Sums of squares for the XY chain in a transverse field

Each site n ∈ ℤ has a spin ½, with Pauli matrices Xₙ, Yₙ, Zₙ, and

H = Σₙ [−XₙXₙ₊₁ − 0.5 YₙYₙ₊₁ − Zₙ].

Bound the ground-state energy per site, e, by writing H as a constant plus squares.

Bounds are rounded outwards (lower ones down, upper ones up). Gaps come from the printed numbers.

Term by term, e ≥ −2.5. Anticommuting terms do better: (−X₁X₂ − 0.5Y₂Y₃ − Z₂)² = 2.25, so e ≥ −1.5.

A square A†A has a nonnegative mean, and a Pauli string's lies in [−1, 1]. Write ≃ for equality once summed over translates.
A = 3 − Z₂ − 2Y₁Y₂ − 3X₂X₃ + 2iX₂Z₃Y₄ has A†A = 27 − 6Z₂ − 12Y₁Y₂ − 18X₂X₃ − 12Y₃Y₄ + 4Y₂Z₃Y₄ − 8Y₁Z₂Z₃Y₄ ≃ 27 − 6Z₁ − 18X₁X₂ − 24Y₁Y₂ + 4Y₁Z₂Y₃ − 8Y₁Z₂Z₃Y₄.
B = 11 − 6Z₂ − 10X₁X₂ − 5iY₁X₂ − 2Y₂Y₃ − Y₂Z₃Y₄ has B†B = 287 − 100Z₁ − 132Z₂ − 220X₁X₂ − 60Y₁Y₂ − 44Y₂Y₃ + 20Y₁Z₂Y₃ − 22Y₂Z₃Y₄ + 10Y₁Z₂Z₃Y₄ ≃ 287 − 232Z₁ − 220X₁X₂ − 104Y₁Y₂ − 2Y₁Z₂Y₃ + 10Y₁Z₂Z₃Y₄.
The summand of H is then ≃ 0.0024 A†A + 0.00425 B†B − 1.28455 + 0.0004 Z₁ − 0.0218 X₁X₂ − 0.0004 Y₁Y₂ − 0.0011 Y₁Z₂Y₃ − 0.0233 Y₁Z₂Z₃Y₄, so e ≥ −1.33155, after subtracting the sizes of the leftover strings.

A better choice:
C = 4Z₂ − 12X₁X₂ − 9iX₁Y₂ − 3iY₁X₂ + 4Y₁Y₂ − 2iY₂X₃ + 8X₁X₃ + 5iX₁Y₃ has C†C = 359 − 144Z₁ − 240Z₂ − 80Z₃ − 72X₁X₂ + 24Y₁Y₂ + 150Z₁Z₂ − 208X₂X₃ − 90Y₂Y₃ + 36X₁X₃ + 16X₁Z₂X₃ + 48Z₁X₂X₃ + 40Z₁Y₂Y₃ ≃ 359 − 464Z₁ − 280X₁X₂ − 66Y₁Y₂ + 150Z₁Z₂ + 36X₁X₃ + 16X₁Z₂X₃ + 48Z₁X₂X₃ + 40Z₁Y₂Y₃.
D = 12Z₃ − 3iX₁Y₂ + iY₁X₂ − 7iX₂Y₃ + 6iY₂X₃ − 4X₄X₅ − 3Y₄Y₅ − 2iX₁Y₃ has D†D = 268 + 28X₁X₂ − 6Z₁Z₂ − 168X₂X₃ − 132Y₂Y₃ − 84Z₂Z₃ − 24Z₄Z₅ − 84X₁X₃ − 14Y₁Y₃ − 96Z₃X₄X₅ − 72Z₃Y₄Y₅ ≃ 268 − 140X₁X₂ − 132Y₁Y₂ − 114Z₁Z₂ − 84X₁X₃ − 14Y₁Y₃ − 96Z₁X₂X₃ − 72Z₁Y₂Y₃.
E = 10Z₂ − 7Z₃ + 4X₁X₂ − iX₁Y₂ + 2iY₁X₂ + 6iX₂Y₃ − 7iY₂X₃ − 5X₁X₃ − iX₁Y₃ has E†E = 281 − 16Z₁ + 8Z₂ − 10Z₃ − 32X₁X₂ − 40Y₁Y₂ − 4Z₁Z₂ − 264X₂X₃ − 216Y₂Y₃ − 224Z₂Z₃ + 28X₁X₃ + 24Y₁Y₃ + 4X₁X₂Z₃ − 44X₁Z₂X₃ + 20Z₁X₂X₃ ≃ 281 − 18Z₁ − 296X₁X₂ − 256Y₁Y₂ − 228Z₁Z₂ + 28X₁X₃ + 24Y₁Y₃ + 4X₁X₂Z₃ − 44X₁Z₂X₃ + 20Z₁X₂X₃.
The summand of H is then ≃ 0.00212 C†C + 0.00118 D†D + 0.0008 E†E − 1.30212 − 0.00192 Z₁ − 0.0044 X₁X₂ + 0.00048 Y₁Y₂ − 0.00108 Z₁Z₂ + 0.0004 X₁X₃ − 0.00268 Y₁Y₃ − 0.0032 X₁X₂Z₃ + 0.00128 X₁Z₂X₃ − 0.00448 Z₁X₂X₃ + 0.00016 Z₁Y₂Y₃, so e ≥ −1.3222, after subtracting the sizes of the leftover strings.

Matrix-product states of bond dimension χ give e ≤ −1.2699 (χ = 2) and −1.2701 (χ = 4 to 32). From its unrounded means, the best has ⟨C†C⟩ = 3.6, ⟨D†D⟩ = 21.83 and ⟨E†E⟩ = 6.45. With their weights these contribute 0.0076 + 0.0258 + 0.0052 = 0.0386 to its excess of about 0.0521 over −1.3222, and the leftover strings the rest. The best product state found has −1.2500, which puts the correlation energy at about 0.0201. Gaps to −1.2701 below are fractions of that.

A semidefinite program finds the best squares built from all strings, of limited length, in a window of sites, with leftover terms of H bounded by their size:

most factors | most sites spanned | window | strings | e ≥ | gap | time
1 | 1 | 4 | 13 | −1.50001 | 11× | 0.02 s
1 | 1 | 12 | 37 | −1.50001 | 11× | 0.03 s
2 | 2 | 4 | 40 | −1.310 | 199% | 0.03 s
2 | 2 | 10 | 112 | −1.284 | 69% | 0.2 s
2 | 3 | 6 | 100 | −1.2776 | 37% | 0.1 s
3 | 3 | 4 | 112 | −1.310 | 199% | 0.09 s
3 | 3 | 6 | 208 | −1.2752 | 25% | 0.8 s
2 | 3 | 10 | 184 | −1.2754 | 26% | 0.6 s
3 | 3 | 8 | 304 | −1.2735 | 17% | 4 s
3 | 4 | 6 | 397 | −1.2752 | 25% | 3 s

So −1.2735 ≤ e ≤ −1.2701. The lower bound comes from the row (3, 3, 8), by a separate certificate that is not printed.

uncertified mean | best row's optimum | trial state
XₙXₙ₊₁ | 0.752 | 0.759
YₙYₙ₊₁ | 0.185 | 0.160
Zₙ | 0.429 | 0.431
ZₙZₙ₊₁ | 0.045 | 0.065
XₙXₙ₊₂ | 0.744 | 0.758
YₙYₙ₊₂ | 0.089 | 0.058
XₙXₙ₊₁Zₙ₊₂ | 0.400 | 0.395
XₙZₙ₊₁Xₙ₊₂ | 0.416 | 0.422
ZₙXₙ₊₁Xₙ₊₂ | 0.400 | 0.395